The best shape of cluster for the t–J model on the checkerboard lattice at n = 3/4

Spin-½ electrons move on an infinite two-dimensional lattice with sites A and B in each cell, and the operators c are projected so that no site is doubly occupied. Each cell's bonds, with the far end's cell offset in brackets, are of two types:
  α (sides): A–B, A–B(1,0), B–A(0,1), A–B(1,−1), with t = −1, J = 1
  β (diagonals): A–A(1,0), B–B(0,1), with t = −0.5, J = 0.25
Each site has six bonds.

  H = Σ_bonds [−t T_ij + J(S_i·S_j − (1/4) n_i n_j)],

with T_ij = Σ_σ (c†_iσ c_jσ + h.c.), n_i = n_i↑ + n_i↓ and S_i the spin at i. There are n = 3/4 electrons per site, or 3/2 per cell, and e is the ground-state energy per site.

Which of these clusters of six sites gives the highest lower bound on e? Sites are named by position, so B10 is site B of cell (1,0).
  (a) A00 B00 B01 B02 B03 B04
  (b) A00 B00 B01 B02 B03 A10
  (c) A00 B00 B01 A02 A10 A20
  (d) A02 B10 B11 A12 A22 A32
  (e) A00 B00 B01 A02 B02 A12
  (f) A02 B10 A11 B11 A12 A22
  (g) A01 A02 B10 A11 B11 B12
  (h) A01 A02 B10 A11 B11 A12
  (i) A01 B01 A02 B10 A11 B11

Bounds are rounded outwards (lower ones down, upper ones up). Gaps come from the printed numbers.

Averaging a ground state over the lattice's symmetries keeps its energy and gives equivalent terms equal means. All sites are equivalent. So if a cluster operator h has the same total coefficient, for each type of term, as one cell of H − μ Σ n_i, then 2e − 1.5μ = ⟨h⟩, which is at least the lowest level λ of h over all sectors of particle number and Sᶻ. Each bound has its own best μ, and a cluster's means refer to a mixture of the lowest states of h with the right density. A cell has four α bonds and two β bonds, so with the sites numbered as listed, equal weights are:
cluster | bonds | shape | weight of a bond (α, β) | of a site
(a) | α 12, β 23 34 45 56 | path | 4, 1/2 | 1/3
(b) | α 12, β 16 23 34 45 | path | 4, 1/2 | 1/3
(c) | α 12 34, β 15 23 56 | path | 2, 2/3 | 1/3
(d) | α 13 34, β 14 23 45 56 | triangle, three dangling sites | 2, 1/2 | 1/3
(e) | α 12 34 45, β 23 35 46 | triangle, three dangling sites | 4/3, 2/3 | 1/3
(f) | α 14 23 34 45, β 15 24 56 | two triangles, one dangling site | 1, 2/3 | 1/3
(g) | α 13 15 25 26 34 45, β 14 35 56 | five triangles | 2/3, 2/3 | 1/3
(h) | α 13 15 25 34 45 56, β 14 26 35 | five triangles | 2/3, 2/3 | 1/3
(i) | α 12 14 16 23 36 45 56, β 15 46 | four triangles, 4-ring | 4/7, 1 | 1/3

Upper bounds come from trial states. Uncorrelated sites, filled at random, have energy −81/256. A Fermi sea with one fixed spin direction on each site in a doubled cell (a net spin of 0.12 per site, densities that differ by up to 0.53 on equivalent sites) gives e ≤ −0.9468. Separate strips holding 5/6 of the bonds, in matrix-product states of bond dimension 120, give e ≤ −1.1672. A gap is the distance from a lower bound to −1.1672, relative to the energy −81/256 + 1.1672 ≈ 0.8508 gained over the uncorrelated sites.

Each bound is at its best μ. N lists the particle numbers in one optimal mixture, with uncertified probabilities.
cluster | equal weights | optimized weights | gap | N | seconds
(a) | −2.3257 | −2.2983 | 133% | 4 (0.50), 5 (0.50) | 0.2
(b) | −2.3009 | −2.2689 | 129% | 4 (0.50), 5 (0.50) | 0.2
(c) | −2.2685 | −2.1958 | 121% | 4 (0.50), 5 (0.50) | 0.3
(d) | −2.0664 | −1.6725 | 59% | 4 (0.50), 5 (0.50) | 0.6
(e) | −1.9894 | −1.6722 | 59% | 4 (0.50), 5 (0.50) | 0.6
(f) | −1.6957 | −1.5852 | 49% | 4 (0.50), 5 (0.50) | 0.5
(g) | −1.5218 | −1.4682 | 35% | 2 (0.01), 4 (0.47), 5 (0.52) | 0.4
(h) | −1.4833 | −1.4276 | 31% | 3 (0.027), 4 (0.446), 5 (0.527) | 0.3
(i) | −1.5665 | −1.4494 | 33% | 4 (0.50), 5 (0.50) | 0.2

Cluster (h) is best either way. Here a cluster with more bonds always gives the better optimized bound. Reweighting helps (d) most, by 0.3939.

The weights of (a), at μ = 0.47, round to
  h = 4 T_12 + 0.45 T_23 + 0.29 T_34 + 0.19 T_45 + 0.07 T_56 + 4 S_1·S_2 + 0.32 S_2·S_3 + 0.19 S_3·S_4 − 0.02 S_4·S_5 + 0.01 S_5·S_6 − n_1 n_2 − 0.5 n_2 n_3 + 0.32 n_3 n_4 + 0.07 n_4 n_5 − 0.015 n_5 n_6 − 0.06 n_1 + 0.23 n_2 − 0.24 n_3 − 0.61 n_4 − 0.23 n_5 − 0.03 n_6.
With 0, 1, 2, … electrons the lowest levels are about 0.00, −3.94, −4.90, −5.23, −5.303, −5.302, −5.22. The proved minimum gives e ≥ [−5.3029 + 0.47 × 1.5]/2 ≥ −2.2990. A separate certificate, not shown, has less rounded coefficients, and its own minimum over all particle numbers gives −2.2983.

The weights of (i), at μ = −0.1, round to
  h = 0.54(T_12 + T_36)/2 + 1.66(T_14 + T_56)/2 + 1.01 T_16 + 0.12 T_23 + 0.67 T_45 + (T_15 + T_46)/2 + 0.72(S_1·S_2 + S_3·S_6)/2 + 1.38(S_1·S_4 + S_5·S_6)/2 + 1.19 S_1·S_6 + 0.1 S_2·S_3 + 0.61 S_4·S_5 + 0.5(S_1·S_5 + S_4·S_6)/2 + 1.12(n_1 n_2 + n_3 n_6)/2 − 2.03(n_1 n_4 + n_5 n_6)/2 − 0.17 n_1 n_6 + 0.64 n_2 n_3 − 0.56 n_4 n_5 − 0.125(n_1 n_5 + n_4 n_6)/2 + 0.36(n_1 + n_6)/2 − 2.3(n_2 + n_3)/2 + 2.14(n_4 + n_5)/2.
The levels are about 0.00, −1.41, −2.30, −2.59, −2.750, −2.750, −2.58. The proved minimum gives e ≥ [−2.7499 − 0.1 × 1.5]/2 ≥ −1.4500. A separate certificate with less rounded coefficients gives −1.4494.

For (h), at μ = −0.33, h is the sum over rows of the coefficient times the average of the operators.
operators | equal share | mean at equal shares (uncertified) | optimized coefficient, rounded
T_ij on α bonds, total 4:
  T_13, T_34 | 1/3 | −0.32 | 1.2
  T_15, T_45 | 1/3 | −0.17 | 1.82
  T_25, T_56 | 1/3 | −0.41 | 0.98
T_ij on β bonds, total 1:
  T_14 | 1/3 | −0.37 | 0.37
  T_26 | 1/3 | −0.68 | 0.15
  T_35 | 1/3 | −0.07 | 0.48
S_i·S_j on α bonds, total 4:
  S_1·S_3, S_3·S_4 | 1/3 | −0.22 | 0.58
  S_1·S_5, S_4·S_5 | 1/3 | −0.30 | 2.03
  S_2·S_5, S_5·S_6 | 1/3 | −0.09 | 1.39
n_i n_j on α bonds, total −1:
  n_1 n_3, n_3 n_4 | 1/3 | 0.57 | −1.15
  n_1 n_5, n_4 n_5 | 1/3 | 0.63 | −0.38
  n_2 n_5, n_5 n_6 | 1/3 | 0.46 | 0.53
S_i·S_j on β bonds, total 0.5:
  S_1·S_4 | 1/3 | 0.16 | 0.18
  S_2·S_6 | 1/3 | 0.08 | 0.12
  S_3·S_5 | 1/3 | 0.03 | 0.2
n_i n_j on β bonds, total −0.125:
  n_1 n_4 | 1/3 | 0.63 | −0.35
  n_2 n_6 | 1/3 | 0.32 | −0.225
  n_3 n_5 | 1/3 | 0.59 | 0.45
n_i, total 0.66:
  n_1, n_4 | 1/3 | 0.81 | 1.39
  n_2, n_6 | 1/3 | 0.66 | −0.07
  n_3 | 1/6 | 0.76 | 0.27
  n_5 | 1/6 | 0.80 | −0.93
The levels are about 0.00, −1.77, −2.26, −2.362, −2.362, −2.360, −1.89. The proved minimum gives e ≥ [−2.3625 − 0.33 × 1.5]/2 ≥ −1.4288. A separate certificate with less rounded coefficients gives −1.4276. Equal weights let ⟨T_35⟩ exceed ⟨T_26⟩ by 0.61, and the optimum brings both to about −0.15.

The gap 0.2604 of (h) splits among the terms of H by the difference of their uncertified means:
term | coefficient per site | mean in the bound | in the best trial state | part of the gap
T_ij on α bonds | 2 | −0.34663 | −0.25339 | 0.1865
T_ij on β bonds | 0.5 | −0.15200 | −0.12480 | 0.0136
S_i·S_j on α bonds | 2 | −0.18430 | −0.14875 | 0.0711
n_i n_j on α bonds | −0.5 | 0.52097 | 0.54315 | −0.0111
S_i·S_j on β bonds | 0.25 | 0.01815 | 0.02047 | 0.0006
n_i n_j on β bonds | −0.0625 | 0.54028 | 0.54628 | −0.0004
These approximate parts add up to 0.2603.

Two shapes can share H, each adding its own λ. Pairing (h) with (a), (b), (c), (d), (e), (f), (g) or (i) gains nothing at this precision.

Result: −1.4276 ≤ e ≤ −1.1672, a gap of 31%. The lower bound comes from the separate certificate for cluster (h). The best mean-field energy found, −0.9468, is too high by 0.2204 to 0.4808.

With J tripled, the optimized bounds become (a) −4.6780, (b) −4.6753, (c) −4.6477, (d) −3.4936, (e) −3.4936, (f) −3.0819, (g) −3.0175, (h) −2.8456 and (i) −3.0011, so the lead is unchanged.